A lower bound worked in full for methylmagnesium chloride (CH₃MgCl), (4e, 4o)

The model geometry is C3v, with these bond lengths in Å: Mg–C 2.08; Mg–Cl 2.21; each C–H 1.10. Angles: C–Mg–Cl 180°, H1–C–Mg 111°. H is the Coulomb Hamiltonian of 4 electrons in the 4 natural orbitals of a ¹A′ CASSCF/cc-pVDZ solution, with 17 inner orbitals (14 a′, 3 a″) kept full.

Orbitals (Cs labels; outer means beyond the valence shells):
1 (a″), 2 (a′): Cl 3p
3 (a′), 4 (a″): outer Cl d

With E_pq = Σ_σ a†_pσ a_qσ, and leaving out the constant energy of the nuclei and inner orbitals, H = Σ h_pq E_pq + ½ Σ (pq|rs)(E_pq E_rs − δ_qr E_ps). The integrals below, rounded to whole millihartrees (mEh), define this finite model, whose lower bounds say nothing about the continuum. Those not related to them by permutation symmetry are zero.
h₁₁ = −1798, h₂₂ = −1859, h₃₃ = −1016, h₄₄ = −990, h₁₄ = −116, h₂₃ = −119
(11|11) = 502, (22|22) = 511, (33|33) = 517, (44|44) = 513, (11|22) = 447, (11|33) = 476, (11|44) = 481, (22|33) = 494, (22|44) = 487, (33|44) = 485
(12|12) = 32, (13|13) = 70, (14|14) = 84, (23|23) = 96, (24|24) = 84, (34|34) = 16
(11|14) = 31, (11|23) = 19, (12|13) = −14, (12|24) = 25, (12|34) = 4, (13|24) = −39, (13|34) = 4, (14|22) = 55, (14|23) = 54, (14|33) = 42, (14|44) = 47, (22|23) = 68, (23|33) = 53, (23|44) = 40, (24|34) = 4

Enclose its lowest singlet energy E by a trial state and a certificate short enough to check.

Energy bounds are rounded outwards (lower ones down, upper ones up), and floors on eigenvalues and the certificate's constant are rounded down. Gaps come from the printed energies.

The determinant Φ with occupations |2200⟩ has E₀ = 2h₁₁ + 2h₂₂ + (11|11) + (22|22) + 4(11|22) − 2(12|12) = −4577. These orthogonal functions have its spin:
E₃₂E₄₁Φ, with squared norm 4 and coupling to Φ −2(13|24) + 4(14|23) = 294
E₃₂²Φ/2, with coupling to Φ (23|23) = 96, lies −2h₂₂ + 2h₃₃ − (22|22) + (33|33) − 4(11|22) + 4(11|33) + 2(12|12) − 2(13|13) = 1732 above it
E₄₂²Φ/2, with coupling to Φ (24|24) = 84
E₄₁²Φ/2, with coupling to Φ (14|14) = 84
E₃₁²Φ/2, with coupling to Φ (13|13) = 70
On Φ and these, H − E₀ has the lower triangle [0; 294, 7452; 96, 208, 1732; 84, 70, 16, 1772; 84, 208, 0, 32, 1683; 70, 70, 32, 0, 16, 1639]. The coefficients 1, −0.04, −0.05, −0.04, −0.04, −0.04 give E ≤ −4577 − 25.4652/1.0137 ≤ −4602.12. Full CI, which is numerically exact, gives E ≤ −4604.202, so the correlation energy E₀ − E is 27.202 mEh.

On 4 electrons, H is a sum over pairs of K = (h + h′)/3 + v, where h and h′ act on the pair's two electrons and v is their repulsion. A singlet has on average 3 singlet and 3 triplet pairs. Each costs at least K's lowest eigenvalue for its spin (the D condition). The normalized pair 11 has 2×(−1798)/3 + 502 = −696.7, and 12 has (−1798 − 1859)/3 + 447 ± 32. Here are K's blocks, as rounded lower triangles, each with a floor on its eigenvalues that was proved by exact elimination.
Singlet 11, 14, 22, 23, 33, 44: [−696.7; −10.8, −364.3; 32.0, 35.4, −728.3; −19.8, −35.0, 40.1, −368.3; 70.0, 5.7, 96.0, 18.9, −160.3; 84.0, 11.8, 84.0, 5.7, 16.0, −147.0] ≥ −764.9
Singlet 12, 13, 24, 34: [−740.0; −34.7, −392.0; 41.3, 58.0, −378.7; 15.0, 7.3, 4.3, −167.7] ≥ −749.9
Triplet 12, 13, 24, 34: [−804.0; −6.7, −532.0; 8.7, −50.0, −546.7; −93.0, 0.7, −3.7, −199.7] ≥ −818.4
Triplet 14, 23: [−532.3; 43.0, −560.3] ≥ −591.6
So E ≥ −3×764.9 − 3×818.4 = −4749.9, a gap of 536% of the correlation energy.

Holes give the Q condition. The full shell has the Fock elements F₁₁ = −1798 + 502 + 2×447 − 32 + 2×476 − 70 + 2×481 − 84 = 1326, F₂₂ = −1859 + 511 + 2×447 − 32 + 2×494 − 96 + 2×487 − 84 = 1296, F₃₃ = −1016 + 517 + 2×476 − 70 + 2×494 − 96 + 2×485 − 16 = 2229, F₄₄ = −990 + 513 + 2×481 − 84 + 2×487 − 84 + 2×485 − 16 = 2245, F₁₄ = 127 and F₂₃ = 130, and the energy tr(h + F) = 1433. Its 4 holes have −F for h and the same repulsion, and form 3 singlet and 3 triplet pairs.
Singlet 11, 14, 22, 23, 33, 44: [−382.0; −16.0, −625.3; 32.0, 35.4, −353.0; −19.8, −35.0, 34.9, −585.0; 70.0, 5.7, 96.0, 13.7, −969.0; 84.0, 6.6, 84.0, 5.7, 16.0, −983.7] ≥ −1006.4
Singlet 12, 13, 24, 34: [−395.0; −38.3, −639.0; 37.7, 58.0, −609.3; 15.0, 3.7, 0.7, −990.3] ≥ −990.8
Triplet 12, 13, 24, 34: [−459.0; −10.3, −779.0; 12.3, −50.0, −777.3; −93.0, 4.3, −7.3, −1022.3] ≥ −1037.5
Triplet 14, 23: [−793.3; 43.0, −777.0] ≥ −829.0
So E ≥ 1433 − 3×1006.4 − 3×1037.5 = −4698.7, a gap of 347%.

Subtracting squares first does better. Let γ_pq = ⟨E_pq⟩ and Γ_pq,rs = Σ_στ ⟨a†_pσ a†_qτ a_sτ a_rσ⟩ = Γ_qp,sr = Γ_rs,pq in a real state, so that ⟨H⟩ = Σ h_pq γ_pq + ½ Σ (pr|qs) Γ_pq,rs. ‖B‖² is ⟨B†B⟩ summed over any spin components, and P†_pq = a†_p↑a†_q↓ + a†_q↑a†_p↓ (one term if p = q).
s₁ = ‖P†₁₂ + 0.3P†₂₄ − 0.19P†₁₃‖² = 2.2522 − 1.0361γ₁₁ − 1.09γ₂₂ − 0.0361γ₃₃ − 0.09γ₄₄ − 0.6γ₁₄ + 0.38γ₂₃ + Γ₁₂,₁₂ + Γ₁₂,₂₁ + 0.0361Γ₁₃,₁₃ + 0.0361Γ₁₃,₃₁ + 0.09Γ₂₄,₂₄ + 0.09Γ₂₄,₄₂ − 0.38Γ₁₂,₁₃ + 0.6Γ₁₂,₂₄ − 0.38Γ₁₂,₃₁ + 0.6Γ₁₂,₄₂ − 0.114Γ₁₃,₂₄ − 0.114Γ₁₃,₄₂
s₂ = ‖P†₂₂ + 0.97P†₁₁ + 0.11P†₃₃ + 0.11P†₄₄‖² = 1.9651 − 0.9409γ₁₁ − γ₂₂ − 0.0121γ₃₃ − 0.0121γ₄₄ + 0.47045Γ₁₁,₁₁ + 0.5Γ₂₂,₂₂ + 0.00605Γ₃₃,₃₃ + 0.00605Γ₄₄,₄₄ + 0.97Γ₁₁,₂₂ + 0.1067Γ₁₁,₃₃ + 0.1067Γ₁₁,₄₄ + 0.11Γ₂₂,₃₃ + 0.11Γ₂₂,₄₄ + 0.0121Γ₃₃,₄₄
s₃ = ‖P†₁₁ − 0.83P†₂₂ − 0.4P†₂₃ − 0.28P†₁₄‖² = 2.1657 − 1.0784γ₁₁ − 0.8489γ₂₂ − 0.16γ₃₃ − 0.0784γ₄₄ + 0.56γ₁₄ − 0.664γ₂₃ + 0.5Γ₁₁,₁₁ + 0.0784Γ₁₄,₁₄ + 0.0784Γ₁₄,₄₁ + 0.34445Γ₂₂,₂₂ + 0.16Γ₂₃,₂₃ + 0.16Γ₂₃,₃₂ − 0.56Γ₁₁,₁₄ − 0.83Γ₁₁,₂₂ − 0.8Γ₁₁,₂₃ + 0.4648Γ₁₄,₂₂ + 0.224Γ₁₄,₂₃ + 0.224Γ₁₄,₃₂ + 0.664Γ₂₂,₂₃
s₄ = ‖E₂₃ + 0.97E₁₄ + 0.13E₃₂ + 0.12E₄₁‖² = 0.0144γ₁₁ + 0.0169γ₂₂ + γ₃₃ + 0.9409γ₄₄ + 0.9553Γ₁₄,₄₁ + 1.0169Γ₂₃,₃₂ + 0.2328Γ₁₁,₄₄ + 0.4922Γ₁₂,₄₃ + 1.9712Γ₁₃,₄₂ + 0.26Γ₂₂,₃₃
s₅ = ‖E₂₄ − 0.98E₁₃ + 0.11E₄₂ − 0.09E₃₁‖² = 0.0081γ₁₁ + 0.0121γ₂₂ + 0.9604γ₃₃ + γ₄₄ + 0.9685Γ₁₃,₃₁ + 1.0121Γ₂₄,₄₂ + 0.1764Γ₁₁,₃₃ − 0.3956Γ₁₂,₃₄ − 1.9798Γ₁₄,₃₂ + 0.22Γ₂₂,₄₄
s₆ = ‖P†₂₄ − 0.74P†₁₃ − 0.45P†₁₂‖² = 3.5002 − 0.7501γ₁₁ − 1.2025γ₂₂ − 0.5476γ₃₃ − γ₄₄ + 0.9γ₁₄ − 0.666γ₂₃ + 0.2025Γ₁₂,₁₂ + 0.2025Γ₁₂,₂₁ + 0.5476Γ₁₃,₁₃ + 0.5476Γ₁₃,₃₁ + Γ₂₄,₂₄ + Γ₂₄,₄₂ + 0.666Γ₁₂,₁₃ − 0.9Γ₁₂,₂₄ + 0.666Γ₁₂,₃₁ − 0.9Γ₁₂,₄₂ − 1.48Γ₁₃,₂₄ − 1.48Γ₁₃,₄₂
s₇ = ‖P†₁₁ − 0.97P†₂₂ − 0.02P†₃₃ − 0.01P†₄₄‖² = 1.9414 − γ₁₁ − 0.9409γ₂₂ − 0.0004γ₃₃ − 0.0001γ₄₄ + 0.5Γ₁₁,₁₁ + 0.47045Γ₂₂,₂₂ + 0.0002Γ₃₃,₃₃ + 0.00005Γ₄₄,₄₄ − 0.97Γ₁₁,₂₂ − 0.02Γ₁₁,₃₃ − 0.01Γ₁₁,₄₄ + 0.0194Γ₂₂,₃₃ + 0.0097Γ₂₂,₄₄ + 0.0002Γ₃₃,₄₄
s₈ = ‖P†₁₄ + 0.89P†₂₃ + 0.67P†₁₁ + 0.04P†₂₂‖² = 4.0347 − 1.4489γ₁₁ − 0.7937γ₂₂ − 0.7921γ₃₃ − γ₄₄ − 1.34γ₁₄ − 0.0712γ₂₃ + 0.22445Γ₁₁,₁₁ + Γ₁₄,₁₄ + Γ₁₄,₄₁ + 0.0008Γ₂₂,₂₂ + 0.7921Γ₂₃,₂₃ + 0.7921Γ₂₃,₃₂ + 1.34Γ₁₁,₁₄ + 0.0268Γ₁₁,₂₂ + 1.1926Γ₁₁,₂₃ + 0.08Γ₁₄,₂₂ + 1.78Γ₁₄,₂₃ + 1.78Γ₁₄,₃₂ + 0.0712Γ₂₂,₂₃

In ⟨H⟩ − 148.4s₁ − 184.9s₂ − 101s₃ − 210s₄ − 208s₅ − 45.7s₆ − 68.6s₇ − 43s₈, these coefficients change:
constant: −2.2522×148.4 − 1.9651×184.9 − 2.1657×101 − 3.5002×45.7 − 1.9414×68.6 − 4.0347×43 ≥ −1382.95
γ₁₁: −1798 + 1.0361×148.4 + 0.9409×184.9 + 1.0784×101 − 0.0144×210 − 0.0081×208 + 0.7501×45.7 + 68.6 + 1.4489×43 ≈ −1200.88
γ₂₂: −1859 + 1.09×148.4 + 184.9 + 0.8489×101 − 0.0169×210 − 0.0121×208 + 1.2025×45.7 + 0.9409×68.6 + 0.7937×43 ≈ −1279.04
γ₃₃: −1016 + 0.0361×148.4 + 0.0121×184.9 + 0.16×101 − 210 − 0.9604×208 + 0.5476×45.7 + 0.0004×68.6 + 0.7921×43 ≈ −1342.9
γ₄₄: −990 + 0.09×148.4 + 0.0121×184.9 + 0.0784×101 − 0.9409×210 − 208 + 45.7 + 0.0001×68.6 + 43 ≈ −1283.37
γ₁₄: −232 + 0.6×148.4 − 0.56×101 − 0.9×45.7 + 1.34×43 = −183.03
γ₂₃: −238 − 0.38×148.4 + 0.664×101 + 0.666×45.7 + 0.0712×43 ≈ −193.83
Γ₁₁,₁₁: 251 − 0.47045×184.9 − 0.5×101 − 0.5×68.6 − 0.22445×43 ≈ 69.56
Γ₁₂,₁₂: 447 − 148.4 − 0.2025×45.7 ≈ 289.35
Γ₁₂,₂₁: 32 − 148.4 − 0.2025×45.7 ≈ −125.65
Γ₁₃,₁₃: 476 − 0.0361×148.4 − 0.5476×45.7 ≈ 445.62
Γ₁₃,₃₁: 70 − 0.0361×148.4 − 0.9685×208 − 0.5476×45.7 ≈ −161.83
Γ₁₄,₁₄: 481 − 0.0784×101 − 43 ≈ 430.08
Γ₁₄,₄₁: 84 − 0.0784×101 − 0.9553×210 − 43 ≈ −167.53
Γ₂₂,₂₂: 255.5 − 0.5×184.9 − 0.34445×101 − 0.47045×68.6 − 0.0008×43 ≈ 95.95
Γ₂₃,₂₃: 494 − 0.16×101 − 0.7921×43 ≈ 443.78
Γ₂₃,₃₂: 96 − 0.16×101 − 1.0169×210 − 0.7921×43 ≈ −167.77
Γ₂₄,₂₄: 487 − 0.09×148.4 − 45.7 ≈ 427.94
Γ₂₄,₄₂: 84 − 0.09×148.4 − 1.0121×208 − 45.7 ≈ −185.57
Γ₃₃,₃₃: 258.5 − 0.00605×184.9 − 0.0002×68.6 ≈ 257.37
Γ₄₄,₄₄: 256.5 − 0.00605×184.9 − 0.00005×68.6 ≈ 255.38
Γ₁₁,₁₄: 62 + 0.56×101 − 1.34×43 = 60.94
Γ₁₁,₂₂: 32 − 0.97×184.9 + 0.83×101 + 0.97×68.6 − 0.0268×43 ≈ 1.87
Γ₁₁,₂₃: −28 + 0.8×101 − 1.1926×43 ≈ 1.52
Γ₁₁,₃₃: 70 − 0.1067×184.9 − 0.1764×208 + 0.02×68.6 ≈ 14.95
Γ₁₁,₄₄: 84 − 0.1067×184.9 − 0.2328×210 + 0.01×68.6 ≈ 16.07
Γ₁₂,₁₃: 38 + 0.38×148.4 − 0.666×45.7 ≈ 63.96
Γ₁₂,₂₄: 50 − 0.6×148.4 + 0.9×45.7 = 2.09
Γ₁₂,₃₁: −28 + 0.38×148.4 − 0.666×45.7 ≈ −2.04
Γ₁₂,₃₄: −78 + 0.3956×208 ≈ 4.28
Γ₁₂,₄₂: 110 − 0.6×148.4 + 0.9×45.7 = 62.09
Γ₁₂,₄₃: 108 − 0.4922×210 ≈ 4.64
Γ₁₃,₂₄: 8 + 0.114×148.4 + 1.48×45.7 ≈ 92.55
Γ₁₃,₄₂: 108 + 0.114×148.4 − 1.9712×210 + 1.48×45.7 ≈ −221.4
Γ₁₄,₂₂: 50 − 0.4648×101 − 0.08×43 ≈ −0.38
Γ₁₄,₂₃: 8 − 0.224×101 − 1.78×43 ≈ −91.16
Γ₁₄,₃₂: −78 − 0.224×101 + 1.9798×208 − 1.78×43 ≈ 234.63
Γ₂₂,₂₃: 136 − 0.664×101 − 0.0712×43 ≈ 65.87
Γ₂₂,₃₃: 96 − 0.11×184.9 − 0.26×210 − 0.0194×68.6 ≈ 19.73
Γ₂₂,₄₄: 84 − 0.11×184.9 − 0.22×208 − 0.0097×68.6 ≈ 17.24
Γ₃₃,₄₄: 16 − 0.0121×184.9 − 0.0002×68.6 ≈ 13.75
Sharing each, unrounded, among its equal moments gives new integrals, and a new K.
Singlet 11, 14, 22, 23, 33, 44: [−661.46; −0.05, −565.53; 1.87, −0.27, −660.79; 1.07, 71.74, 0.89, −597.97; 14.95, 5.66, 19.73, 29.27, −380.53; 16.07, 23.33, 17.24, 5.66, 13.75, −344.82] ≥ −663.05
Singlet 12, 13, 24, 34: [−662.95; −1.35, −564.14; 1.59, −64.42, −611.77; 4.46, 15.50, 11.69, −374.42] ≥ −663.07
Triplet 12, 13, 24, 34: [−411.64; 0.69, −240.48; 0.51, 156.98, −240.62; −0.18, −7.50, 3.69, −406.42] ≥ −411.66
Triplet 14, 23: [−230.47; −162.90, −262.43] ≥ −410.14
So E ≥ −1382.95 − 3×663.07 − 3×411.66 = −4607.14, a gap of 11%, and with the short trial state −4607.14 ≤ E ≤ −4602.12.

What each square buys, with the weights optimized afresh each time:
square | E ≥ with those up to it | E ≥ with all but it
s₁ | −4732.6 | −4701.9
s₂ | −4723.7 | −4713.1
s₃ | −4696.7 | −4641.6
s₄ | −4667.5 | −4669.5
s₅ | −4633.6 | −4654.0
s₆ | −4627.4 | −4629.1
s₇ | −4617.9 | −4619.2
s₈ | −4607.0 | −4617.9

A semidefinite program over all squares of aa, a†a† and a†a (DQG) certifies −4604.593 (a gap of 1.4%, in 0.08 s). Adding T1 and T2′, the sums of two squares of cubic operators whose three-electron terms cancel, gives −4604.209 (a gap of 0.026%, in 0.2 s).